The Hartree–Fock weight in GeP, from energy moments

GeP has a bond of 2.16 Å, with z pointing from Ge to P. Ĥ is the Coulomb Hamiltonian of 9 electrons (38 more are frozen) in 8 orbitals: 10σ² 11σ² 12σ² 5π³ of Hartree–Fock (ROHF) in cc-pVTZ, and the 3 virtual combinations closest to the STO-3G space. Its rounded integrals define a finite-basis problem, not the continuum one. Energies are in mEh, with totals counted from E(ROHF) = −2416.112 Eh. The spin-averaged Fock levels are 10σ −784 (64% on P), 11σ −539 (59% on Ge), 12σ −337 (54% on Ge), 5π −312/−182, 6π 110/117 and 13σ 373 (53% on Ge). Percentages are uncertified weights of orbitals on atoms and, below, of vectors in excitations i → a of the ROHF determinant (only the largest are listed).

ψ is the lowest of 588 ²B₁ states (in C₂v), with energy E₀. Bound w = |⟨Φ|ψ⟩|², for the ROHF determinant Φ, from its Lanczos coefficients a_k (diagonal) and b_k, which encode its energy moments, and a sharp floor under the second level. Bounds are rounded outwards. Widths are taken from the printed bounds; other table entries, intermediate steps and diagnostics use unrounded values.

As exceptions, (V/D)², the share of the variance and the share of the slack come from the printed numbers.

The second ²B₁ level (93% 5π → 6π), rounded down, is β = 89. A verified Cholesky factorization of Ĥ − β plus a rank-one term proves that only ψ lies below it (this step needs the whole matrix, and is not timed below). So w is Φ's whole weight below 89. These are the heaviest excitations in ψ, each with the norm V and mean energy D of its part of ĤΦ, and the first-order weight (V/D)² (all uncertified):
excitation | coupling V | energy D | (V/D)² | weight in ψ
5π² → 6π² | 108 | 565 | 0.037 | 0.029
12σ 5π → 6π 13σ | 125 | 824 | 0.023 | 0.014
11σ² → 6π² | 80 | 843 | 0.0090 | 0.0074
5π → 6π | 7 | 142 | 0.0024 | 0.0067
10σ 11σ → 5π 6π | 50 | 894 | 0.0031 | 0.0033

Their V² make up 64% of the variance, b₁² = 237.70². With a₁ = 0, Cantelli's inequality gives w ≥ 89²/(89² + 237.70²) ≈ 0.122. Next, a₂ = 1036.96, so the Ritz values are 518.48 ∓ √(518.48² + 237.70²) = −51.89 and 1088.85. As E₀ is below the first, averaging (Ĥ − 1088.85)² in Φ gives w ≤ (237.70² + 1088.85²)/1140.74² ≈ 0.955 (Gauss). For the other side, the pivots of the Lanczos matrix minus β start from d₁ = −89, with d₂ = 1036.96 − 89 + 237.70²/89 = 1582.8. Closing the chain with a* = β + b₂²/d₂ = 89 + 474.61²/1582.8 = 231.3 makes β an eigenvalue, with the levels −113.6, 89 and 1292.9 (Gauss–Radau) and the lowest eigenvector (1, −0.4778, 0.6576). No spectrum with these moments has less weight below β (Chebyshev–Markov–Stieltjes), so w ≥ 1/(1 + 0.4778² + 0.6576²) ≈ 0.602.

Repeating this for 10 steps (3 ms to find a_k and b_k), the lowest levels also enclose E₀ (Lehmann, Ritz). The last column uses the uncertified w = 0.92031:
k | a_k | b_k | d_k | a* | E₀ ≥ | E₀ ≤ | w ≥ | w ≤ | width/(1 − w)
1 | 0 | 238 | −89 | −546 | −634.9 | 0 | 0.122 | 1 | 11
2 | 1037 | 475 | 1583 | 231 | −113.6 | −51.8 | 0.602 | 0.955 | 4.4
3 | 1587 | 720 | 1356 | 471 | −71.7 | −58.9 | 0.830 | 0.938 | 1.4
4 | 1740 | 962 | 1269 | 819 | −65.0 | −60.6 | 0.886 | 0.931 | 0.56
5 | 1965 | 932 | 1146 | 846 | −63.2 | −61.4 | 0.905 | 0.927 | 0.28
6 | 1994 | 996 | 1148 | 953 | −62.48 | −61.75 | 0.913 | 0.924 | 0.14
7 | 2491 | 1364 | 1538 | 1299 | −62.23 | −61.87 | 0.9169 | 0.9225 | 0.070
8 | 2332 | 818 | 1034 | 736 | −62.11 | −61.96 | 0.9188 | 0.9214 | 0.033
9 | 1612 | 816 | 876 | 849 | −62.063 | −62.005 | 0.9196 | 0.9209 | 0.016
10 | 1795 | 819 | 946 | 797 | −62.045 | −62.020 | 0.92000 | 0.92055 | 0.0069

At k = 3, 84% of the slack is in the lower bound, whose spectrum puts 0.12 at 89. The true second level has 0.00090, and the heaviest excited levels have 0.0090 at 195 (77% 5π → 6π), 0.0081 at 402 (50% 5π² → 6π²) and 0.0083 at 924 (15% 12σ² → 13σ²), uncertified. Lowering β to 13 or −32 would leave w ≥ 0.629 or 0.203. Knowing E₀ = −62.03 would give Eckart's w ≥ 89/151.03 ≈ 0.589, and Gordon's w ≤ 1/(1 + (62.03/237.70)²) ≈ 0.937, and then [0.874, 0.927] at k = 2, [0.908, 0.924] at k = 3 and [0.9158, 0.9217] at k = 4.

Varying Ge–P, with new orbitals each time:
Ge–P | b₁ | a₂ | b₂ | β | w ≥ (Cantelli) | w at k = 2 | w later | heaviest excitation
2.16 Å | 238 | 1037 | 475 | 89 | 0.122 | [0.602, 0.955] | [0.9188, 0.9214] at k = 8 | 2.9% 5π² → 6π²
2.50 Å | 243 | 897 | 455 | 29 | 0.013 | [0.336, 0.940] | [0.8689, 0.8724] at k = 10 | 4.1% 5π² → 6π²
2.90 Å | 236 | 768 | 428 | −19 | none | [0.097, 0.927] | [0.7378, 0.7422] at k = 13 | 8.8% 5π → 6π
3.50 Å | 172 | 772 | 251 | −38 | none | [0, 0.957] | [0.1300, 0.1342] at k = 17 | 50% 12σ 5π → 6π 13σ

So w falls at each step from 2.16 Å to 3.50 Å.